Moment hierarchy for a compass-type model on a 3/8-depleted body-centred cubic lattice, K = (−1, −1)

Spins 1/2 with Pauli matrices σ = (X, Y, Z) sit on an infinite body-centred cubic lattice with 3/8 of its sites removed. Its 3D cell has five sites (A1, A2, B1, B2, C), and B1(0,1,0) is B1 shifted by (0,1,0) cells. Each cell's twelve bonds form two symmetry classes:
class 1, K₁ = −1: x-bonds A1–B1, A1–B2, A2–B1, A2–B2; y-bonds A1–B1(0,1,0), A1–B2(−1,−1,−1), A2–B1(1,1,1), A2–B2(0,−1,0) (making sheets)
class 2, K₂ = −1: x-bonds A1–C(−1,0,0), A2–C(0,0,1); y-bonds A1–C, A2–C (making sheets)
H = Σ K σᵞᵢσᵞⱼ counts each bond once. Here γ is the bond's own axis. Bound the ground-state energy per site, e.

Bounds and proved ranges are rounded outwards (lower ends down, upper ends up). Gaps and percentages come from the printed numbers.

Let k₁, k₂ be the means of ⟨σᵞσᵞ⟩ over each class. Then e = −1.6 k₁ − 0.8 k₂. A symmetry that permutes the bonds' axes permutes X, Y and Z with them, by a rotation that includes time reversal if the permutation is odd. Squares give a first bound. Products are symmetrized, so that anticommuting strings cancel, and a string outside H is bounded by ±1.
Call B1 site 0 and A1, A2, A1(0,−1,0), A2(−1,−1,−1) sites 1 to 4, with T₁ = X₀X₁+X₀X₂+Y₀Y₃+Y₀Y₄. For V = −2.8 + T₁,
  0 ≤ V² = 7.84 − 5.6 T₁ + T₁².
On average T₁ = 4k₁ and T₁² ≤ 8, so −22.4 k₁ ≥ −15.84.
Call C site 0 and A1(1,0,0), A2(0,0,−1), A1, A2 sites 1 to 4, with T₁ = X₀X₁+X₀X₂+Y₀Y₃+Y₀Y₄. For V = −2.8 + T₁,
  0 ≤ V² = 7.84 − 5.6 T₁ + T₁².
On average T₁ = 4k₂ and T₁² ≤ 8, so −22.4 k₂ ≥ −15.84.
Multiplying by 1/14 and 1/28 and adding gives e ≥ −1.6972.

Any state bounds e from above. These repeat a unit along the given cell vectors, perhaps with commuting or disjoint gates on top, so that interval arithmetic can evaluate them on the infinite lattice.
optimized unit | repeated by | e ≤
five unentangled spins | (1,0,0) (0,1,0) (0,0,1) | −1.2 + 10⁻⁶
five spins with 12 commuting gates exp(−iθSᶻSᶻ), one a bond, in local axes | (1,0,0) (0,1,0) (0,0,1) | −1.3187
one 15-site cluster | (1,1,−1) (1,0,1) (0,1,1) | −1.2870
one 15-site cluster joined by three 4-site gates | (1,1,−1) (1,0,1) (0,1,1) | −1.3293

The matrix ⟨P†Q⟩ over any list of operators is positive semidefinite in every state. A ground state averaged over symmetries keeps its energy, so entries can be equated under translations and 8 point operations, and many vanish or coincide by spin symmetries and time reversal. Optimizing over the remaining entries, or moments, is a semidefinite program, whose dual certificate is verified in interval arithmetic. Lists are centred on A1, B1 and C, with 1 included, and reach is the sum of an operator's sites' distances from the centre, in bonds. For example, with A1, B1, B1(0,1,0), C(−1,0,0) as sites 0 to 3, the matrix's real part includes
P \ Q | X₀ | X₁ | X₃ | iZ₀Y₂
X₀ | 1 | k₁ | k₂ | k₁
X₁ | k₁ | 1 | ⟨X₁X₃⟩ | 0
X₃ | k₂ | ⟨X₁X₃⟩ | 1 | 0
iZ₀Y₂ | k₁ | 0 | 0 | 1

rung | operators added (how many at each centre) | moments | e ≥ | relative gap to −1.3293 | uncertified k₁, k₂ | seconds
1 | X, Y, Z to reach 1 (21+15+15); H's own bond strings to reach 1 (6+4+4) | 7 | −1.6971 | 28% | 0.71, 0.71 | <0.1
2 | X, Y, Z to reach 5 (639+543+591); H's own bond strings to reach 5 (78+60+68) | 436 | −1.6971 | 28% | 0.71, 0.71 | 0.2
3 | other Pauli strings on bonds to reach 3 (192+192+192) | 505 | −1.4273 | 7.4% | 0.60, 0.59 | 0.5
4 | products of spins two steps apart to reach 2 (243+180+198) | 926 | −1.3993 | 5.3% | 0.59, 0.58 | 1
5 | three-spin products to reach 3 (891+702+702) | 1319 | −1.3904 | 4.6% | 0.58, 0.57 | 3
6 | H's own bond strings to reach 7 (176+168+192); other Pauli strings on bonds to reach 9 (2832+2592+2848); products of spins two steps apart to reach 4 (927+846+864); three-spin products to reach 4 (1107+864+810) | 4429 | −1.3767 | 3.6% | 0.58, 0.57 | 41
Three-spin products live on connected triples.

Starting from rung 5's −1.3904, each group of operators is either dropped or extended by one shell, and the extensions' gains were used to choose rung 6:
operators | e ≥ if dropped | next reach (how many) | moments | e ≥ if extended
X, Y, Z | −1.4029 | not run | – | –
H's own bond strings | −1.3916 | 7 (176+168+192) | 2312 | −1.3886
other Pauli strings on bonds | −1.4007 | 5 (624+480+544) | 1500 | −1.3869
products of spins two steps apart | −1.4052 | 4 (927+846+864) | 2304 | −1.3820
three-spin products | −1.3993 | 4 (1107+864+810) | 1815 | −1.3890
Dropping products of spins two steps apart costs most, 0.0148 or 24% of that rung's gap. Of the extensions that were run, that of products of spins two steps apart gains most, 0.0084 or 14% of that rung's gap.

Rung 6 raises the −1.6972 worked out above to −1.3767, with a separate certificate that isn't printed. So −1.3767 ≤ e ≤ −1.3293, which is 0.1293 to 0.1767 below the unentangled state's −1.2. Diagonalizing 10 sites with periods (1,1,0) (1,0,1) (0,1,1) gives an uncertified −1.3763. Minimizing and maximizing a mean under rung 5 and e ≤ −1.3293 bounds it too.
symmetry-averaged mean | rung 6, uncertified | best trial state | proved range
k₁ | 0.577 | 0.557 | 0.526 to 0.600
k₂ | 0.568 | 0.547 | 0.462 to 0.609

At other values of K₂, rung 5 and a state with commuting gates, its repeating unit and angles chosen afresh for each row, give these bounds, beside the rung's uncertified means:
K₂ | e ≥ | e ≤ | relative gap | k₁ | k₂
−1.75 | −1.7387 | −1.6515 | 5.3% | 0.57 | 0.59
−1.5 | −1.6218 | −1.5400 | 5.3% | 0.58 | 0.58
−1.25 | −1.5056 | −1.4290 | 5.4% | 0.58 | 0.58
−0.75 | −1.2764 | −1.2093 | 5.5% | 0.59 | 0.57
−0.5 | −1.1646 | −1.1015 | 5.7% | 0.59 | 0.55
0 | −0.9685 | −0.8968 | 8.0% | 0.61 | 0.00